Diffusion coefficient of a lattice gas whose particles have two internal states

Each site of an infinite chain is empty (0) or holds one particle, in state X or Y. Strings of adjacent sites change at these rates:
X0 ⇌ 0X: 2 both ways
Y0 ⇌ 0Y: 1 both ways
XY ⇌ YX: 1 both ways
X ⇌ Y: 1/4 forward, 1/8 back
XX ⇌ YY: 1 forward, 1/4 back
In equilibrium the sites are independent, and 0, X, Y have probabilities 1/2, 1/6, 1/3. Particles are conserved, so there is no gap: if nothing else is conserved, hydrodynamics predicts that a wave of small wave number k relaxes at the rate Dk². Bound the Green–Kubo coefficient D.

Bounds are rounded outwards (lower ones down, upper ones up). Percentages come from the printed bounds, and the one after “at least” is rounded down.

The density is 1/2, and the particle number's variance per site is χ = 1/4. By the Varadhan–Spohn formula, Dχ is the infimum of ΣPc(d + δG)². The sum is over the forward moves, of probability P, rate c and particle displacement d, and δG is the change in any weighted count G of local patterns. G = 0 gives Dχ ≤ (1/12)(2) + (1/6) = 1/3, so D ≤ 4/3.

Upper bounds. Let N count a pattern, with * for any site. Scaling one count optimally removes b²/A, where b = ΣPc·d·δG and A = ΣPc·δG². For G = N(XY) − N(YX), the flux Pc splits by (d, δG), apart from (0, 0), as (0, −2): 1/72, (0, −1): 13/288, (0, 1): 5/288, (1, −2): 1/216, (1, −1): 5/108, (1, 0): 41/216, (1, 1): 2/27, (1, 2): 1/54. The distinct gains from a pattern of up to 3 sites that contains no 0, alone or less its mirror image:
G | b | A | D ≤
N(XY) | 1/36 | 187/1296 | 1.312
N(XXY) | 1/216 | 463/11664 | 1.332
N(XYY) | 1/108 | 83/1458 | 1.328
N(XY) − N(YX) | 1/18 | 143/432 | 1.297
N(XXY) − N(YXX) | 1/108 | 917/15552 | 1.328
N(XYY) − N(YYX) | 1/54 | 413/3888 | 1.321
Together, N(XY) − N(YX) and N(X*Y) − N(Y*X) have A = [[143,−58], [−58,149]]/432 and b = (1/18, 0). The weights −A⁻¹b = (−0.199, −0.0776) remove b·A⁻¹b, and give D ≤ 1.290.

Lower bounds. Take other reversible rates a, of either sign, on the same moves, such that forward minus backward rates in a window equal h(window less its last site) − h(window less its first). Then ΣPa·δG = 0 for every G, and Cauchy–Schwarz gives Dχ ≥ (ΣPad)²/Σ(Pa²/c).
With each rule padded to 2 sites (an odd extra site goes on the right), take a = 4 for X0→0X, 3 for Y0→0Y, 1 for XY→YX, and otherwise 0. Then h = 4[X] + 3[Y], where brackets test a pattern. So Dχ ≥ (5/6)²/(20/9), and D ≥ 5/4.
With each rule padded to 3 sites (an odd extra site goes on the right), take a = 108 for X00→0X0, 108 for X0X→0XX, 108 for X0Y→0XY, 76 for Y00→0Y0, 76 for Y0X→0YX, 76 for Y0Y→0YY, 24 for XY0→YX0, 20 for XYX→YXX, 20 for XYY→YXY, 8 for 0XX→0YX, 6 for 0XY→0YY, −4 for XX0→XY0, −4 for XXX→XYX, −6 for XXY→XYY, −4 for YX0→YY0, −2 for YXY→YYY, −4 for XX0→YY0, 4 for XXX→YYX, 4 for XXY→YYY, and otherwise 0. Then h = 108[X*] − 8[XX] − 6[XY] + 76[Y*] + 4[YX] + 3[YY]. So Dχ ≥ (65/3)²/(40186/27), and D ≥ 1.261.

Optimizing over all patterns, or all such rates, within a window:
sites | independent choices of a | D ≥ | D ≤ | seconds
2 | 3 | 1.252 | 1.297 | <0.01
3 | 7 | 1.262 | 1.2885 | 0.01
4 | 24 | 1.275 | 1.2866 | 0.1
5 | 68 | 1.2793 | 1.2860 | 1
6 | 209 | 1.2825 | – | 2

So 1.2825 ≤ D ≤ 1.2860, a width of 0.27% of the upper bound. The uncorrelated estimate G = 0 is too high by at least 3.6%. With the same rates at other densities (a on 5 sites, G on 4):
density | bound from G = 0 | D ≥ | D ≤
1/10 | 1.334 | 1.318 | 1.322
1/4 | 1.334 | 1.300 | 1.307
3/4 | 1.334 | 1.264 | 1.271
9/10 | 1.334 | 1.257 | 1.263